A moment bootstrap for the Kondo–Heisenberg model on a two-dimensional net with four-rings, hexagons and three sites per cell at n = 1

Spin-½ electrons move on an infinite two-dimensional lattice with sites A, B and C in each cell. Each site i also has a localized spin ½, labelled i′. Each cell's bonds, with the far end's cell offset in brackets, are of two types:
  α: A–C, B–C, A–C(0,1), C–B(0,1)
  β: A–B(1,1)
Coordination numbers are 3 for A and B, and 4 for C.

  H = Σ_bonds [−t T_ij + J′ S_i′·S_j′] + Σ_sites J_K S_i·S_i′,

with T_ij = Σ_σ (c†_iσ c_jσ + h.c.), q_i = n_i − 1 and S_i the spin at i. Here t = 1, J′ = 0.2 and J_K = 2. There is n = 1 electron per site, and e is the ground-state energy per site. Which families of operators raise the lower bound on e most?

Bounds on e are rounded outwards (lower ones down, upper ones up). Gaps and percentages come from the rounded bounds.

For any operators O_a, the matrix ⟨O_a† O_b⟩ is positive semidefinite. The expectation values (moments) of a ground state averaged over the symmetries of H, particle–hole included, obey this. So the least energy of all symmetric moments that do, and that have the given density, is a lower bound, which a sum of squares certifies. Sites are named by position, so B10 is site B of cell (1,0). The equations of motion
  [c↑(A00), H] = −[c↑(C00) + c↑(C01) + c↑(B11)] + (S(A00′)·σ c(A00))↑,
  [c↑(C01), H] = −[c↑(A00) + c↑(A01) + c↑(B01) + c↑(B02)] + (S(C01′)·σ c(C01))↑
suggest which O to try, with σ the Pauli matrices.

Positive density matrices on single bonds, kept throughout, give e ≥ −3.7198. At that optimum the amplitudes g = ⟨c†_i↑ c_j↑⟩ around the unprimed orbital of site C have Σg² = 4 × 0.476² ≈ 0.906, above Pauli's limit ⟨n↑⟩(1 − ⟨n↑⟩) = 0.500 × 0.500 ≈ 0.250. Operators are taken from windows: those of radius 0 to 2, counted in bonds, around the sites A00 B11 hold 2, 6 and 16 sites. Taking as O every c_i and c†_i in the largest window gives −2.8728. That optimum has Σg² = 4 × 0.2357² ≈ 0.222. The orbital is empty, spin up, spin down or doubly occupied with probabilities 0.0705, 0.4295, 0.4295 and 0.0705, for which Cauchy–Schwarz allows 0.4295(√0.0705 + √0.0705)² ≈ 0.121, so no state has these moments. Adding b_iσ = (2n_i,−σ − 1)c_iσ and S_i′ c_i gives −2.2881. With windows of radius 0, 1 and 2 this bound is −3.7198, −2.5948 and −2.2881.

Upper bounds come from trial states. Uncorrelated sites, filled at random so as to minimize just the on-site terms, have energy −1.5. A Fermi sea among frozen local spins (hardly any net spin) gives e ≤ −1.7542. Separate strips holding 4/5 of the bonds, in matrix-product states of bond dimension 120, give e ≤ −1.9769. A gap is the distance from a lower bound to −1.9769, relative to the energy −1.5 + 1.9769 = 0.4769 gained over the uncorrelated sites.

Each round now tries every remaining family and keeps the best. One-site operators fill the window of radius 2, and the others that of radius 1, which has 5 bonds. Here a pair i, j is a bond; a triple i, j, k is any three connected sites; l is two bonds from i. Adjoints and all spin components are included, and an index may be primed. A ground state also has ⟨[H, O]⟩ = 0, which is tried for number-conserving O of low degree whose equation needs no new moments. Trials above a size limit were skipped. Each entry is the rise of the rounded lower bound, in percent of the distance 0.3112 from −2.2881 to the upper bound, and 0 stands for anything under 0.05.
family | new moments at first | round 1 | round 2 | round 3 | round 4 | round 5 | round 6
{n_i, n_i², S_i S_i′, S_i, c†_i c_j} | 273 | 7.9 | 0.4 | 0 | 4.4 | kept | kept
{c_i c_i, c_i c_j} | 29 | 0.2 | 0 | 0 | 0 | 0.2 | 0.2
q_i c_j | 62 | 0.5 | 2.2 | 0.5 | 0.6 | 0.6 | 0.5
S_i c_j | 191 | 11.3 | kept | kept | kept | kept | kept
c†_i c_j c_j | 61 | 0.5 | 2.2 | 0.4 | 0.4 | 0.3 | 0.2
S_i S_j | 93 | 3.9 | 4.1 | 1.7 | kept | kept | kept
q_i q_j | 6 | 0 | 0 | 0 | 0 | 0 | 0
{c†_i b_j, b†_i b_j} | 47 | 0 | 0 | 0 | 0 | 0.6 | not tried
S_i b_j | 191 | 3.6 | 6.0 | 0.9 | 0.9 | 1.0 | kept
c†_i c_j c_k | 287 | 0 | 1.2 | 1.4 | 1.0 | 1.0 | not tried
S_i c_l | 251 | 0 | 10.5 | kept | kept | kept | kept
⟨[H, O]⟩ = 0 | 0 | 0.1 | 0 | 0.4 | 0.2 | 0.6 | 0.6
Once S_i c_j is in, the gain from S_i c_l grows from 0% to 10.5%. Once S_i S_j is in, the gain from {n_i, n_i², S_i S_i′, S_i, c†_i c_j} grows from 0% to 4.4%. Most of what {n_i, n_i², S_i S_i′, S_i, c†_i c_j} offered in round 1 is also supplied by S_i c_j. Most of what S_i b_j offered in round 2 is also supplied by S_i c_l.

In the ladder each row adds to those above it. The last columns are some uncertified means at one optimum. Sums and limits use their unrounded values.
added | moments | largest matrix | seconds for this solve alone | lower bound | gap | S_i·S_i′ on A and B | S_i·S_i′ on C | T_ij on α | S_i′·S_j′ on α | T_ij on β | Σg² | its Cauchy–Schwarz limit
bonds only | 56 | 10 | <0.1 | −3.7198 | 365% | −0.156 | −0.156 | 1.904 | −0.703 | 1.904 | 0.906 | 0.248
c_i | 67 | 16 | <0.1 | −2.8728 | 188% | −0.603 | −0.603 | 0.943 | −0.285 | 0.943 | 0.222 | 0.121
{b_i, S_i′ c_i} | 143 | 48 | <0.1 | −2.2881 | 65% | −0.436 | −0.405 | 0.721 | −0.485 | 0.944 | 0.130 | 0.205
S_i c_j | 334 | 68 | 0.1 | −2.2528 | 58% | −0.432 | −0.385 | 0.738 | −0.421 | 0.895 | 0.136 | 0.210
S_i c_l | 597 | 92 | 0.4 | −2.2201 | 51% | −0.419 | −0.372 | 0.747 | −0.377 | 0.884 | 0.140 | 0.216
S_i S_j | 683 | 92 | 0.6 | −2.2148 | 50% | −0.436 | −0.384 | 0.736 | −0.342 | 0.858 | 0.135 | 0.212
{n_i, n_i², S_i S_i′, S_i, c†_i c_j} | 1220 | 92 | 1 | −2.2010 | 47% | −0.450 | −0.398 | 0.725 | −0.274 | 0.837 | 0.131 | 0.207
S_i b_j | 1495 | 112 | 2 | −2.1978 | 46% | −0.447 | −0.397 | 0.726 | −0.273 | 0.838 | 0.132 | 0.210
⟨[H, O]⟩ = 0 | 1495 | 112 | 3 | −2.1960 | 46% | −0.456 | −0.404 | 0.717 | −0.271 | 0.825 | 0.128 | 0.207
A spin with four neighbours has Σ_j S_i·S_j ≥ −1.5. In the row 'bonds only', the unprimed orbital of site C holds a spin with probability 0.542, which allows −0.813, yet the sum is −1.439. The later rows respect this to 0.01 on that orbital.

From the bound −2.1960 after round 6, leaving out {b_i, S_i′ c_i} costs 0.2752; c_i costs 0.2296; S_i c_j costs 0.0208; S_i S_j costs 0.0196; {n_i, n_i², S_i S_i′, S_i, c†_i c_j} costs 0.0152; S_i c_l costs 0.0060; S_i b_j costs 0.0032; ⟨[H, O]⟩ = 0 costs 0.0018.

The gap 0.2191 of the best bound splits among the terms of H by the difference of their uncertified means:
term | coefficient per site | mean in the bound | in the best trial state | part of the gap
S_i·S_i′ on A and B | 4/3 | −0.456 | −0.584 | −0.171
S_i·S_i′ on C | 2/3 | −0.404 | −0.441 | −0.025
T_ij on α bonds | −4/3 | 0.717 | 0.644 | 0.097
S_i′·S_j′ on α bonds | 4/15 | −0.271 | −0.168 | 0.027
T_ij on β bonds | −1/3 | 0.825 | 0.000 | 0.275
S_i′·S_j′ on β bonds | 1/15 | −0.240 | 0.000 | 0.016

Result: −2.1960 ≤ e ≤ −1.9769, a gap of 46%. The best mean-field energy found, −1.7542, is too high by 0.2227 to 0.4418.